Ground-state bootstrap of a pair of quartic oscillators

On the whole of ℝ², with ħ = 1, H = ½(p_x² + p_y²) + V and
  V = 0.25(x⁴ + y⁴) + 0.5(x² − y²)² + 0.5x.
Bound the ground energy E₀ on both sides.

Bounds, including derived ones, are rounded outwards (lower ones down, upper ones up). Widths, growth factors and percentages come from the printed numbers, and keep two significant digits.

Expanded, V = 0.75x⁴ − x²y² + 0.75y⁴ + 0.5x. The ground state is invariant under y → −y. The partial derivatives of V are
  V_x = 3x³ − 2xy² + 0.5
  V_y = −2x²y + 3y³
Stationarity, ⟨[H, O]⟩ = 0, gives
  O = xp_x: ⟨p_x²⟩ = 3⟨x⁴⟩ − 2⟨x²y²⟩ + 0.5⟨x⟩
  O = yp_y: ⟨p_y²⟩ = −2⟨x²y²⟩ + 3⟨y⁴⟩
  O = p_x: 3⟨x³⟩ − 2⟨xy²⟩ + 0.5 = 0
So E₀ = ⟨ε⟩, with ε = 2.25x⁴ − 3x²y² + 2.25y⁴ + 0.75x.

Every state has ⟨O†O⟩ ≥ 0, and the ground state also has ⟨O†[H, O]⟩ ≥ 0, as O cannot lower its energy. For O = ∂_x + W, with a polynomial W, these are ⟨P⟩ ≥ 0 and ⟨N⟩ ≥ 0, where
  P = xV_x + W² − W_x, N = ½V_xx − 2WV_x + 0.5|∇W|², and likewise in the other variables.

From below:
  O = ∂_x + 0.2 + 0.7x − 0.4x² + 0.3y²: P₁ = 3.16x⁴ − 2.24x²y² + 0.09y⁴ − 0.56x³ + 0.42xy² + 0.33x² + 0.12y² + 1.58x − 0.66
  O = ∂_y + 0.8y: P₂ = −2x²y² + 3y⁴ + 0.64y² − 0.8
  ε − 0.5P₁ − 0.5P₂ = 0.67x⁴ − 0.88x²y² + 0.705y⁴ + 0.28x³ − 0.21xy² − 0.165x² − 0.38y² − 0.04x + 0.73
This equals 0.53 + vᵀGv, where the positive pivots of G's Gaussian elimination show that it is a sum of squares:
  v = (y², x², x, 1), G = [0.705, −0.44, −0.105, −0.19; −0.44, 0.67, 0.14, −0.1; −0.105, 0.14, 0.035, −0.02; −0.19, −0.1, −0.02, 0.2], pivots ≈ 0.71, 0.40, 0.0053, 0.018
Hence E₀ ≥ 0.53.

From above:
  O = ∂_x + 2.7x: N₃ = −16.2x⁴ + 10.8x²y² + 4.5x² − y² − 2.7x + 3.645
  O = ∂_y + 2.8y: N₄ = 11.2x²y² − 16.8y⁴ − x² + 4.5y² + 3.92
  −ε − 0.2N₃ − 0.2N₄ + 0.2V_x = 0.99x⁴ − 1.4x²y² + 1.11y⁴ + 0.6x³ − 0.4xy² − 0.7x² − 0.7y² − 0.21x − 1.413
This equals −2.33 + vᵀGv:
  v = (y², x², x, 1), G = [1.11, −0.7, −0.2, −0.35; −0.7, 0.99, 0.3, −0.41; −0.2, 0.3, 0.12, −0.105; −0.35, −0.41, −0.105, 0.917], pivots ≈ 1.1, 0.55, 0.029, 0.046
Hence E₀ ≤ 2.33.

Give weight 1 to x and y and weight 2 to each momentum. Both conditions, for all O up to a total weight, and stationarity, for products of two such O, form a semidefinite program in the moments. Its least and greatest ⟨H⟩ bound E₀, and its duals are checked exactly. The width between the bounds is relative to the zero-point energy, E₀ − min V ≈ 1.28.

constraints | free moments | lower | upper | width | seconds
⟨V⟩ with position moments only | 8 | −0.2511 | none | — | 0.02
weight 2, without ⟨O†[H, O]⟩ ≥ 0 | 7 | 0.56 | none | — | 0.02
weight 2 (8 operators) | 10 | 0.56 | 2.16 | 1.3 | 0.04
weight 3 (16 operators) | 20 | 1.0219 | 1.107 | 0.066 | 0.07
weight 4 (30 operators) | 30 | 1.03122 | 1.0338 | 0.0020 | 0.2
weight 5 (50 operators) | 48 | 1.0313736 | 1.0313832 | 7.5×10⁻⁶ | 0.8
weight 6 (80 operators) | 65 | 1.03137469 | 1.03137478 | 7.0×10⁻⁸ | 3

Trial states give E₀ ≤ 1.0407 (Hartree product) and E₀ ≤ 1.03137472 (44 oscillator states a variable). The bootstrap's upper bound passes the first at weight 4.

With constraints left out at weight 4, each bound's distance from the opposite end of the best interval, [1.03137469, 1.03137472], grows by the factor in brackets:

restriction | lower | upper
no O above weight 2 mixes variables | 1.0231 (×53) | 1.070 (×16)
⟨O†O⟩ only without momenta | 0.68 (×2300) | 1.25 (×90)
⟨O†[H, O]⟩ ≥ 0 only to weight 3, stationarity kept | 1.0229 (×55) | 1.106 (×31)
⟨O†O⟩ only to weight 3 | 1.0254 (×39) | 1.066 (×14)
no O of weight 4 acts on x | 1.0251 (×41) | 1.075 (×18)

The same constraints bound other means. The further columns are uncertified.

mean of | certified at weight 4 | a loose optimum at weight 2, without ⟨O†[H, O]⟩ ≥ 0 | Hartree product state
x | [−0.2544, −0.2513] | −0.12 | −0.24
x² | [0.4018, 0.4044] | 0.62 | 0.39
y² | [0.3635, 0.3667] | 0.62 | 0.36
x²y² | [0.1673, 0.1698] | 0.39 | 0.14
x⁴ | [0.4140, 0.4161] | 0.42 | 0.40
p_x² | [0.7802, 0.7833] | 0.41 | 0.78

The variance of y is at least 0.363, so the dipole sum rule makes its polarizability at least 4 × 0.363² ≥ 0.527. A Gaussian with variances 0.31 and 0.33, centred at (−0.22, 0), gives E₀ ≤ 1.0843, above the best upper bound by 4.1% of the zero-point energy. The harmonic approximation min V + ½Σω, with min V ≈ −0.251 and ω ≈ 0.97, 2.07, gives 1.269, which is provably too high.